Tangent bounds for a 2D quantum dot with 5 electrons (3 up, 2 down) at coupling 1/2

In the 2D continuum and in oscillator units, 5 electrons (3 up, 2 down) have H = Σ (pᵢ² + rᵢ²)/2 + Σ 1/(2rᵢⱼ), with ten pairs. Bound the lowest energy E.

Final and intermediate bounds are rounded outwards (lower ones down, upper ones up), with their coefficients rounded in the safe direction. Gaps come from the printed bounds.

1. No repulsion. The shells hold 1, 2 up and 1, 1 down, with three quanta in all, so E ≥ 3 + 5 = 8.

2. One tangent. 1/r is convex in r², so 1/r ≥ 3/(2d) − r²/(2d³) for any d > 0, which leaves a solvable oscillator. The sum of rᵢⱼ² is the particle number times the sum of squared distances from the centre of mass, so only the relative modes soften, to a frequency Ω. Here Ω² = 1 − 2.5/d³ and the constant is 7.5/d. Filling shells, the relative modes give at least 7Ω. At and near the optimized d:
d = 1.8: Ω = √(1 − 2.5/1.8³) ≥ 0.7558 and E ≥ 1 + 7·0.7558 + 7.5/1.8 ≥ 10.457
d = 2.04: Ω = √(1 − 2.5/2.04³) ≥ 0.8399 and E ≥ 1 + 7·0.8399 + 7.5/2.04 ≥ 10.555
d = 2.6: Ω = √(1 − 2.5/2.6³) ≥ 0.9261 and E ≥ 1 + 7·0.9261 + 7.5/2.6 ≥ 10.367

3. A tangent for each kind of pair. Take d = 1.95 for the six ↑↓ pairs, 2.2 for the three ↑↑ pairs and 2.2 for the one ↓↓ pair.
The ↑ and ↓ clouds oscillate against each other at √(1 − 2.5/1.95³) ≥ 0.8141.
Within ↑ there are at least 4 quanta with zero-point motion, at √(1 − 1.5/2.2³ − 1/1.95³) ≥ 0.8510.
Within ↓ there are at least 2 quanta with zero-point motion, at √(1 − 1/2.2³ − 1.5/1.95³) ≥ 0.8389.
E ≥ 1 + 0.8141 + 4·0.8510 + 2·0.8389 + 4.5/1.95 + 2.25/2.2 + 0.75/2.2 ≥ 10.567.

4. A determinant. Fill the unit oscillator's orbitals, labelled by right and left circular quanta: (0,0) (1,0) (0,1) for spin up; (0,0) (1,0) for spin down. The pair distribution follows from the form factors ⟨a|e^(ik·r)|b⟩, quoted without e^(−x/2), where x = k²/2. Each mode contributes the Laguerre polynomial Lₙ(y) on the diagonal, and the squared modulus (m!/n!)y^(n−m)[Lₘ^(n−m)(y)]² between m < n quanta, with y = x/2. The squared form factors between different orbitals are x/2 for (0,0)(1,0), (0,0)(0,1); x²/4 for (1,0)(0,1).
The diagonal form factors sum to 5 − 3x/2, whose square is 25 − 15x + 9x²/4.
Exchange removes the sum of all squared moduli, 3 + x² (spin up) and 2 + x²/4 (spin down).
Halving the rest, Σ⟨e^(ik·rᵢⱼ)⟩ = (10 − 15x/2 + x²/2)e^(−x). By Fourier transformation, xʲe^(−x) adds to ⟨rˢ⟩ the Gaussian's value times (−s/2)(1 − s/2)…(j − 1 − s/2).
In Σ⟨1/rᵢⱼ⟩ the powers of x count as 1, 1/2, 3/4 times √(π/2), which gives (10 − 15/4 + 3/8)·√(π/2) ≤ 8.3033.
No particle can lose a quantum, so the centre of mass is in its ground state, and the relative motion has the oscillator energy 3 + 4 = 7, half of it kinetic.

5. The upper bound. Stretching only the relative coordinates by t gives ⟨H⟩ ≤ 1 + 7/(2t²) + 7t²/2 + 4.1517/t. At t = 1.14, E ≤ 11.884.

Result: 10.567 ≤ E ≤ 11.884. Relative to the trial energy's rise above step 1, 3.884, the gaps are 34.2% (one tangent) and 33.9% (tangents by spin). The trial state's pairs have an rms distance of 1.14·√(5·7/10) ≈ 2.13 and a mean 1/r of 0.728, where step 2's tangent at d = 2.04 credits them with 0.468.

The single tangent and the same determinant at other couplings, with gaps relative to the upper bound's rise above 8:
Coupling 0.1: 8.5295 ≤ 1 + 7·√(1 − 0.5/1.9³) + 1.5/1.9 ≤ E ≤ 1 + (7/2)(1.03² + 1/1.03²) + 0.83033/1.03 ≤ 8.8184, a gap of 35.3%
Coupling 0.3: 9.5597 ≤ 1 + 7·√(1 − 1.5/2³) + 4.5/2 ≤ E ≤ 1 + (7/2)(1.09² + 1/1.09²) + 2.49099/1.09 ≤ 10.3896, a gap of 34.7%
Coupling 0.75: 11.757 ≤ 1 + 7·√(1 − 3.75/2.1³) + 11.25/2.1 ≤ E ≤ 1 + (7/2)(1.2² + 1/1.2²) + 6.227475/1.2 ≤ 13.661, a gap of 33.6%
Coupling 1.25: 14.036 ≤ 1 + 7·√(1 − 6.25/2.27³) + 18.75/2.27 ≤ E ≤ 1 + (7/2)(1.3² + 1/1.3²) + 10.379125/1.3 ≤ 16.970, a gap of 32.7%
Coupling 2.5: 19.184 ≤ 1 + 7·√(1 − 12.5/2.6³) + 37.5/2.6 ≤ E ≤ 1 + (7/2)(1.54² + 1/1.54²) + 20.75825/1.54 ≤ 24.256, a gap of 31.2%

Second case. 5 electrons (3 up, 2 down) have H = Σ (pᵢ² + rᵢ²)/2 + Σ 4/rᵢⱼ, with ten pairs.

1. No repulsion. As in the last case.

2. One tangent. Here Ω² = 1 − 20/d³ and the constant is 60/d. Filling shells, the relative modes give at least 7Ω. At and near the optimized d:
d = 2.9: Ω = √(1 − 20/2.9³) ≥ 0.4242 and E ≥ 1 + 7·0.4242 + 60/2.9 ≥ 24.65
d = 3.6: Ω = √(1 − 20/3.6³) ≥ 0.7558 and E ≥ 1 + 7·0.7558 + 60/3.6 ≥ 22.95

3. A tangent for each kind of pair. Take d = 2.8 for the six ↑↓ pairs, 3 for the three ↑↑ pairs and 3 for the one ↓↓ pair.
The ↑ and ↓ clouds oscillate against each other at √(1 − 20/2.8³) ≥ 0.2981.
Within ↑ there are at least 4 quanta with zero-point motion, at √(1 − 12/3³ − 8/2.8³) ≥ 0.4371.
Within ↓ there are at least 2 quanta with zero-point motion, at √(1 − 8/3³ − 12/2.8³) ≥ 0.3963.
E ≥ 1 + 0.2981 + 4·0.4371 + 2·0.3963 + 36/2.8 + 18/3 + 6/3 ≥ 24.69.

4. A determinant. As in the last case.

5. The upper bound. Stretching only the relative coordinates by t gives ⟨H⟩ ≤ 1 + 7/(2t²) + 7t²/2 + 33.214/t. At t = 1.75, E ≤ 31.85.

Result: 24.69 ≤ E ≤ 31.85. Relative to the trial energy's rise above step 1, 23.85, the gaps are 30.2% (one tangent) and 30.0% (tangents by spin). The trial state's pairs have an rms distance of 1.75·√(5·7/10) ≈ 3.27 and a mean 1/r of 0.474, where step 2's tangent at d = 2.9 credits them with 0.298.

The single tangent and the same determinant at other couplings, with gaps relative to the upper bound's rise above 8:
Coupling 0.8: 11.992 ≤ 1 + 7·√(1 − 4/2.14³) + 12/2.14 ≤ E ≤ 1 + (7/2)(1.21² + 1/1.21²) + 6.64264/1.21 ≤ 14.005, a gap of 33.5%
Coupling 2.4: 18.797 ≤ 1 + 7·√(1 − 12/2.56³) + 36/2.56 ≤ E ≤ 1 + (7/2)(1.52² + 1/1.52²) + 19.92792/1.52 ≤ 23.712, a gap of 31.3%
Coupling 6: 31.182 ≤ 1 + 7·√(1 − 30/3.23³) + 90/3.23 ≤ E ≤ 1 + (7/2)(1.97² + 1/1.97²) + 49.8198/1.97 ≤ 40.775, a gap of 29.3%
Coupling 10: 42.59 ≤ 1 + 7·√(1 − 50/3.76³) + 150/3.76 ≤ E ≤ 1 + (7/2)(2.3² + 1/2.3²) + 83.033/2.3 ≤ 56.28, a gap of 28.4%
Coupling 20: 66.17 ≤ 1 + 7·√(1 − 100/4.7³) + 300/4.7 ≤ E ≤ 1 + (7/2)(2.9² + 1/2.9²) + 166.066/2.9 ≤ 88.12, a gap of 27.4%